H in a slab of width 6, m = 1: a lower bound from the local energy, built term by term

An electron moves at distance r from a nucleus of charge 1 fixed at the origin. A hard wall confines it to −3 ≤ z ≤ 3. E is the lowest level with angular momentum 1 about the z axis. In atomic units
  H = −∇²/2 + V, with V = −1/r.
A large variational calculation gives E ≈ −0.042035 (computed). The task is to prove a lower bound without a basis set.

The configurations are |z| ≤ r with −3 ≤ z ≤ 3. The lowest state is unique and has no nodes beyond those that its symmetry forces, so it is χ times a function of r and z that is even in z, where χ = x + iy. As ∇²χ = 0, ∇²(χf) = χΔf, where Δf = ∇²f + 2∇χ·∇f/χ. Then
  |∇r|² = 1, |∇z|² = 1, ∇r·∇z = z/r, Δr = 4/r, Δz = 0.

The local energy of φ = χ exp(−S) is
  W = Hφ/φ = V + ΔS/2 − |∇S|²/2.
For any state ψ of this form, integration by parts gives ⟨ψ|H − W|ψ⟩ = ∫|∇ψ − ψ∇φ/φ|²/2 ≥ 0, so E ≥ inf W (Barta's inequality). Here S must be finite inside the region. It may have cusps, but no kink across a surface, which would add a delta function to W. W is concave in the coefficients of S, so optimizing them is a convex problem with one constraint for each configuration, and only a few constraints are active. Adding a multiple of f to S changes W at the rate Δf/2 − ∇S·∇f. It can raise the best bound by at most its coefficient times the sum of these rates, weighted by the active constraints' Lagrange multipliers. Limits are for ε → 0⁺. Where W diverges, the constraint is that its leading coefficient is not negative, and the rates are those of that coefficient. The rates use the printed coefficients. Multipliers and optimized values are only computed. The multipliers add up to 1, apart from those where W diverges, and negligible ones are left out. “Proved” means that W ≥ the bound, with its denominators cleared, was verified rigorously for all configurations by Bernstein subdivision. Proved bounds are rounded down, and the gaps and their percentages come from the bounds and E as printed.

Start with S = αr + β ln(9 − z²), for which
  W = (2α − 1)/r − α²/2 − β/(9 − z²) + 2αβz²/(r(9 − z²)) − 2(β² + β)z²/(9 − z²)².
With β = −0.3 and α = 0.54, E ≥ −0.113 is proved, which leaves a gap of 0.071 to the computed E.
At the optimum, the active constraints are:
  (1) r = 1.84, z = 1.84 (along +z): multiplier 0.59
  (2) r = 1/ε, z = 0 (far away, at 90° to +z): W → −α²/2 − β/9, multiplier 0.41
Constraint (1) lies on r = z, where
  W = (2α − 1)/z − β/(9 − z²) − 2βz²/(9 − z²)² − (α − 2βz/(9 − z²))²/2.

Each new term comes from a scan of simple ones, with constants sized from the variational wave function. Every candidate in turn is added, with all the coefficients roughly optimized, and one is picked by how much of the gap it closes, with a penalty for a long Δf. The other candidates shown are sampled afterwards, favouring those that gain, but leaving out any that beat it or nearly tie. Pairs of the candidates shown are tried too, though some may be skipped. A pair is kept only if it looks clearly better than those tried that include the term picked and have no tiny coefficient. The search also tries dropping a term that it added earlier, or changing any constant in it. These tries are reported only when they are adopted.

Round 1. About 30 candidates are tried for a term γf, including these:
  f = z²/(5 + r²), Δf = 2/(5 + r²) − 18z²/(5 + r²)² + 8r²z²/(5 + r²)³.
  f = ln(1 + r + z) + ln(1 + r − z), Δf = 4(2 + 5r + 4r² + r³ − rz²)/(r(1 + r + z)²(1 + r − z)²).
  f = z²/(10 + r)², Δf = 2/(10 + r)² − 16z²/(r(10 + r)³) + 6z²/(10 + r)⁴.
  f = 1/(3 + r + z) + 1/(3 + r − z), Δf = −4/(r(3 + r + z)²) + 4/(3 + r + z)³ + 4z/(r(3 + r + z)³) − 4/(r(3 + r − z)²) + 4/(3 + r − z)³ − 4z/(r(3 + r − z)³).
With all the coefficients optimized again:
  f | rates at (1), (2) | weighted sum | best γ | bound
  z²/(5 + r²) | −0.43, 0 | −0.25 | −0.40 | −0.063
  ln(1 + r + z) + ln(1 + r − z) | 0.91, 0 | 0.54 | 0.27 | −0.083
  z²/(10 + r)² | −0.018, 0 | −0.011 | −7.7 | −0.068
  1/(3 + r + z) + 1/(3 + r − z) | −0.099, 0 | −0.058 | −2.2 | −0.081
Keep z²/(5 + r²), so that S = αr + β ln(9 − z²) + γz²/(5 + r²).
With γ = −0.4, β = −0.77 and α = 0.543, E ≥ −0.064 is proved, which leaves a gap of 0.022.
At the optimum, the active constraints are:
  (1) r = 2.2, z = 0 (at 90° to +z): W = −α²/2 + 10α/11 − β/9 + 25γ/246 − 5/11, multiplier 0.63
  (2) r = 1/ε, z = 0 (far away, at 90° to +z): W → −α²/2 − β/9, multiplier 0.26
  (3) r = 2.38, z = 2.38 (along +z): multiplier 0.11
Constraint (1) lies on z = 0, where
  W = (2α − 1)/r − α²/2 − β/9 + γ/(5 + r²).

Round 2. About 25 candidates are tried for a term δf, including these:
  f = 1/(1 + r + z) + 1/(1 + r − z), Δf = −8(1 + 2r + r² + 3z²)(1 + r)/(r(1 + r + z)³(1 + r − z)³).
  f = z⁴, Δf = 12z².
  f = r² − z², Δf = 8. It makes ε²W → −2δ² at r = 1/ε, z = 0, so δ = 0.
  f = ln(1 + z²), Δf = 2/(1 + z²) − 4z²/(1 + z²)².
  f = ln(10 + r + z) + ln(10 + r − z), Δf = 4/(r(10 + r + z)) − 2/(10 + r + z)² − 2z/(r(10 + r + z)²) + 4/(r(10 + r − z)) − 2/(10 + r − z)² + 2z/(r(10 + r − z)²).
  f = z², Δf = 2.
With all the coefficients optimized again:
  f | rates at (1), (2), (3) | weighted sum | best δ | bound
  1/(1 + r + z) + 1/(1 + r − z) | 0.051, 0, −0.75 | −0.050 | −0.070 | −0.0609
  z⁴ | 0, 0, −50 | −5.5 | −0.0011 | −0.0576
  ln(1 + z²) | 1, 1, −1.2 | 0.76 | 0.0083 | −0.0587
  ln(10 + r + z) + ln(10 + r − z) | 0.047, 0, −0.079 | 0.021 | 0.068 | −0.0622
  z² | 1, 1, −6.4 | 0.19 | 0.013 | −0.0606
Keep z⁴, so that S = αr + β ln(9 − z²) + γz²/(5 + r²) + δz⁴.
With δ = −0.001, γ = −0.44, β = −0.838 and α = 0.549, E ≥ −0.0578 is proved, which leaves a gap of 0.016.
At the optimum, the active constraints are:
  (1) r = 4.07, z = 1.36 (at 70° to +z): multiplier 0.55
  (2) r = 2.2, z = 0 (at 90° to +z): W = −α²/2 + 10α/11 − β/9 + 25γ/246 − 5/11, multiplier 0.39
  (3) r = 2.44, z = 2.44 (along +z): multiplier 0.06

Round 3. Try other constants in the term z²/(5 + r²), written as z²/(k + r²):
  k = 1: −0.0692
  k = 2: −0.0635
  k = 10: −0.0543
  k = 30: −0.0588
Keep k = 10, so that S = αr + β ln(9 − z²) + γz²/(10 + r²) + δz⁴.
With δ = −0.002, γ = −0.8, β = −0.97 and α = 0.544, E ≥ −0.0546 is proved, which leaves a gap of 0.013.
At the optimum, the active constraints are:
  (1) r = 4, z = 1.3 (at 71° to +z): multiplier 0.58
  (2) r = 2.24, z = 0 (at 90° to +z): W = −α²/2 + 25α/28 − β/9 + 625γ/9386 − 25/56, multiplier 0.38
  (3) r = 2.5, z = 2.5 (along +z): multiplier 0.04

Round 4. About 25 candidates are tried for a term ηf, including these:
  f = z²/r, Δf = 2/r − 6z²/r³.
  f = z².
  f = z²/(1 + r)², Δf = 2/(1 + r)² − 16z²/(r(1 + r)³) + 6z²/(1 + r)⁴.
  f = z²/(3 + r)², Δf = 2/(3 + r)² − 16z²/(r(3 + r)³) + 6z²/(3 + r)⁴.
  f = ln(20 + r² − z²), Δf = 8/(20 + r² − z²) − 4r²/(20 + r² − z²)² + 4z²/(20 + r² − z²)².
With all the coefficients optimized again:
  f | rates at (1), (2), (3) | weighted sum | best η | bound
  z²/r | −0.041, 0.45, −2.8 | 0.035 | 0.020 | −0.0538
  z² | −0.12, 1, −9.2 | −0.058 | −0.0059 | −0.0541
  z²/(1 + r)² | −0.0063, 0.095, −0.50 | 0.012 | 0.080 | −0.0534
  z²/(3 + r)² | −0.0038, 0.036, −0.25 | 0.0015 | 0.76 | −0.0534
  ln(20 + r² − z²) | −0.025, 0.046, 0.2 | 0.011 | 0.20 | −0.0524
Keep ln(20 + r² − z²), so that S = αr + β ln(9 − z²) + γz²/(10 + r²) + δz⁴ + η ln(20 + r² − z²).
With η = 0.2, δ = −0.0015, γ = −0.66, β = −0.956 and α = 0.5, E ≥ −0.0526 is proved, which leaves a gap of 0.011.
At the optimum, the active constraints are:
  (1) r = 4.39, z = 1.17 (at 75° to +z): multiplier 0.67
  (2) r = 2, z = 0 (at 90° to +z): multiplier 0.28
  (3) r = 2.5, z = 2.5 (along +z): multiplier 0.05
  (4) r = ε, z = 0 (at the origin, at 90° to +z): εW → 2α − 1, multiplier 0.016

Round 5. About 25 candidates are tried for a term ζf, including these:
  f = z²/(10 + r), Δf = 2/(10 + r) − 8z²/(r(10 + r)²) + 2z²/(10 + r)³.
  f = z²/(10 + r)².
  f = z²/(3 + r)².
  f = z²/(50 + r²), Δf = 2/(50 + r²) − 18z²/(50 + r²)² + 8r²z²/(50 + r²)³.
  f = z²/(20 + r²), Δf = 2/(20 + r²) − 18z²/(20 + r²)² + 8r²z²/(20 + r²)³.
  f = 1/(1 + r + z) + 1/(1 + r − z).
  f = ln(10 + r + z) + ln(10 + r − z).
The rates are left out, because not all their weighted sums are reliable.
With all the coefficients optimized again:
  f | best ζ | bound
  z²/(10 + r) | −0.13 | −0.0522
  z²/(10 + r)² | −2.6 | −0.0521
  z²/(3 + r)² | 0.20 | −0.0522
  z²/(50 + r²) | −0.71 | −0.0518
  z²/(20 + r²) | −0.72 | −0.0515
  1/(1 + r + z) + 1/(1 + r − z) | −0.093 | −0.0517
  ln(10 + r + z) + ln(10 + r − z) | no gain (meaning under about 1% of what is left to gain)
Some of their pairs, including the one that looked best, as ζf + κg:
  f | g | best ζ, κ | bound
  z²/(20 + r²) | 1/(1 + r + z) + 1/(1 + r − z) | −1.2, −0.10 | −0.0504
  z²/(10 + r)² | z²/(3 + r)² | −2.3, 0.19 | −0.0519
  z²/(3 + r)² | 1/(1 + r + z) + 1/(1 + r − z) | 1.9, −0.16 | −0.0490
  z²/(20 + r²) | ln(10 + r + z) + ln(10 + r − z) | −0.98, −0.34 | −0.0507
Keep z²/(3 + r)² and 1/(1 + r + z) + 1/(1 + r − z), so that S = αr + β ln(9 − z²) + γz²/(10 + r²) + δz⁴ + η ln(20 + r² − z²) + ζz²/(3 + r)² + κ(1/(1 + r + z) + 1/(1 + r − z)).
With κ = −0.16, ζ = 2, η = 0.5, δ = −0.0006, γ = −1.35, β = −0.954 and α = 0.418, E ≥ −0.0494 is proved, which leaves a gap of 0.0074.

In all, S = 0.418r − 0.954 ln(9 − z²) − 1.35z²/(10 + r²) − 0.0006z⁴ + 0.5 ln(20 + r² − z²) + 2z²/(3 + r)² − 0.16(1/(1 + r + z) + 1/(1 + r − z))
gives E ≥ −0.0494. The gap is 10% of the first one. Optimized, all the terms give −0.0490, and leaving out one that was added earlier would give:
  without z²/(10 + r²): −0.0533
  without z⁴: −0.0505
  without ln(20 + r² − z²): −0.0528
  without z²/(3 + r)²: −0.0517